A moment hierarchy for spins 1 on a 16-site fragment of the body-centred cubic lattice

All 16 sites have spin s = 1. H = Σ J Sᵢ·Sⱼ over 32 bonds:
J = 1 on 1–3, 1–4, 1–5, 1–6, 2–5, 2–6, 2–7, 2–8, 3–9, 3–10, 4–10, 4–11, 5–9, 5–10, 5–12, 5–13, 6–10, 6–11, 6–13, 6–14, 7–12, 7–13, 8–13, 8–14, 9–15, 10–15, 10–16, 11–16, 12–15, 13–15, 13–16, 14–16
It has 4.3×10⁷ states and 8 site symmetries. Enclose its ground-state energy E₀.

Bounds are rounded outwards (lower ones down, upper ones up). Gaps and percentages come from the printed bounds.

Luttinger–Tisza. As a matrix, J + diag(μ) ⪰ 0 for μ = 4 on {1,2,15,16}, 3 on {3,4,7,8,9,11,12,14} and 6 on {5,6,10,13}. Then H + ½Σ μSᵢ² is a sum of squares, and E₀ ≥ −½Σ μ s(s+1) = −½(4×4×2 + 8×3×2 + 4×6×2) ≥ −64.000. With s² instead, unentangled states have ⟨H⟩ ≥ −32.000.

Or split H into solvable pieces and their symmetry images, and add up the minima. S(A) sums the spins on the sites A:
  0.5 S₅·S(1,2,9,10,12,13) ≥ −0.5×1×(6 + 1) = −3.5 [4 images]
  0.5 S₁·S(3,4,5,6) ≥ −0.5×1×(4 + 1) = −2.5; likewise S₂·S(5,6,7,8), S₁₅·S(9,10,12,13) and S₁₆·S(10,11,13,14)
  0.5 S₃·S(1,9,10) ≥ −0.5×1×(3 + 1) = −2 [8 images]
Pairs in several pieces get their full J: 2×0.5 = 1 on 1–3, 1–5, 3–9, 3–10, 5–10 (and pairs equivalent by symmetry). So E₀ ≥ −4×3.5 − 4×2.5 − 8×2 = −40. Luttinger–Tisza's optimum would make 0.5 S₅·S(1,2,9,10,12,13) ≈ −6.0, below its minimum.

From above, couple spins of sizes a and b to c (a ⊗ b → c), step by step. In a coupled state Sᵢ acts as gᵢS(A) (projection theorem), with g = 1 at first. Joining A to B adds the energy K times the product S(A)·S(B), where K = Σ J gᵢgⱼ over the bonds between them:
  Align S(1,2) to 2: g = 1/2.
  Align S(3,4,5,7,8,15) to 6: g = 1/6.
  Align S(9,12) to 2: g = 1/2.
  Align S(10,11,13,14) to 4: g = 1/4.
  S(10,11,13,14) with S₁₆, 4 ⊗ 1 → 3: product (12 − 20 − 2)/2 = −5, K = 4×1×(1/4) = 1, energy −5; g scales by (20 − 5)/12 = 5/4 and −1/4.
  S(1,2) with S(10,11,13,14,16), 2 ⊗ 3 → 5: product (30 − 6 − 12)/2 = 6, K = 0, energy 0; g scales by (6 + 6)/30 = 2/5 and 3/5.
  S(1,2,10,11,13,14,16) with S₆, 5 ⊗ 1 → 4: product (20 − 30 − 2)/2 = −6, K = 2×1×(1/5) + 4×1×(3/16) = 1.15, energy −6.9; g scales by (30 − 6)/20 = 6/5 and −1/5.
  S(3,4,5,7,8,15) with S(9,12), 6 ⊗ 2 → 4: product (20 − 42 − 6)/2 = −14, K = 6×1×(1/6)×(1/2) = 0.5, energy −7; g scales by (42 − 14)/20 = 7/5 and −2/5.
  S(1,2,6,10,11,13,14,16) with S(3,4,5,7,8,9,12,15), 4 ⊗ 4 → 0: product (0 − 20 − 20)/2 = −20, K = 6×1×(7/30)×(6/25) + 10×1×(9/40)×(7/30) = 0.861, energy −17.22.
So E₀ ≤ −5 − 6.9 − 7 − 17.22 = −36.12, with S = 0.

Matrix-product states of spin 0 keeping 10, 30, 100 and 300 multiplets (5 s) certify E₀ ≤ −37.932, −38.118, −38.131 and −38.131. From below, minimize ⟨H⟩ over moments that obey ⟨O†O⟩ ≥ 0 for O in a growing span of operators, and two commutator conditions that any ground state meets. Quadratics are Sᵢ·Sⱼ, Sᵢ×Sⱼ and the symmetric traceless tensors SᵢᵃSⱼᵇ (also with i = j). Gaps are relative to the best trial energy, −38.131:
  the identity and the 16 spins, which is Luttinger–Tisza with the best μ (21 moments, <0.1 s): E₀ ≥ −64.000, gap 68%
  + quadratics on the 32 bonds (268 moments, 0.1 s): E₀ ≥ −38.966, gap 2.2%
  + quadratics on 80 pairs within distance 2 (838 moments, 0.7 s): E₀ ≥ −38.299, gap 0.44%
  + quadratics on all 120 pairs (997 moments, 2 s): E₀ ≥ −38.284, gap 0.40%
  + ⟨[H, Sᵢ·Sⱼ×Sₖ]⟩ = 0 (997 moments, 2 s): E₀ ≥ −38.273, gap 0.37%
  + ⟨[O†, [H, O]]⟩ ≥ 0 (997 moments, 6 s): E₀ ≥ −38.236, gap 0.28%
So −2.3898 ≤ E₀/16 ≤ −2.3831. Entanglement gains at least −32 + 38.131 = 6.131, and the enclosure's width, 0.105, is 1.7% of that.

The quadratics gain 25.716 in reaching −38.284. That bound falls to −39.933 (6% of the gain lost) without Sᵢ·Sⱼ, falls to −46.933 (34% of the gain lost) without Sᵢ×Sⱼ and barely changes without the tensors.

Uncertified mean ⟨Sᵢ·Sⱼ⟩ in the last relaxation (trial state in brackets), for 54 of the 120 pairs:
  distance 1: −1.270 (−1.264) on 8 pairs like 1–3, −1.119 (−1.118) on 8 pairs like 1–5, −1.359 (−1.350) on 4 pairs like 3–9, −1.165 (−1.165) on 8 pairs like 3–10, −1.092 (−1.089) on 4 pairs like 5–10
  distance 2: 0.877 (0.882) on 2 pairs like 1–2, 0.932 (0.935) on 8 pairs like 1–9
  distance 3: −0.865 (−0.879) on 8 pairs like 1–7
  distance 4: 0.821 (0.834) on 4 pairs like 3–7
The pieces' gap of 4.9% arises as the trial state's unrounded correlations give 0.5 S₅·S(1,2,9,10,12,13) ≈ −3.37 against −3.5, 0.5 S₁·S(3,4,5,6) ≈ −2.38 against −2.5 and 0.5 S₃·S(1,9,10) ≈ −1.89 against −2.

With ⟨H⟩ at most the trial energy, quadratics and commutators certify that in any ground state ⟨Sᵢ·Sⱼ⟩, averaged over the 4 pairs like 5–10, is in [−1.121, −1.047], below the unentangled limit −1. Likewise S(S+1) ≤ 0.6, so the total spin is 0. As no loop is frustrated, Lieb–Mattis agrees.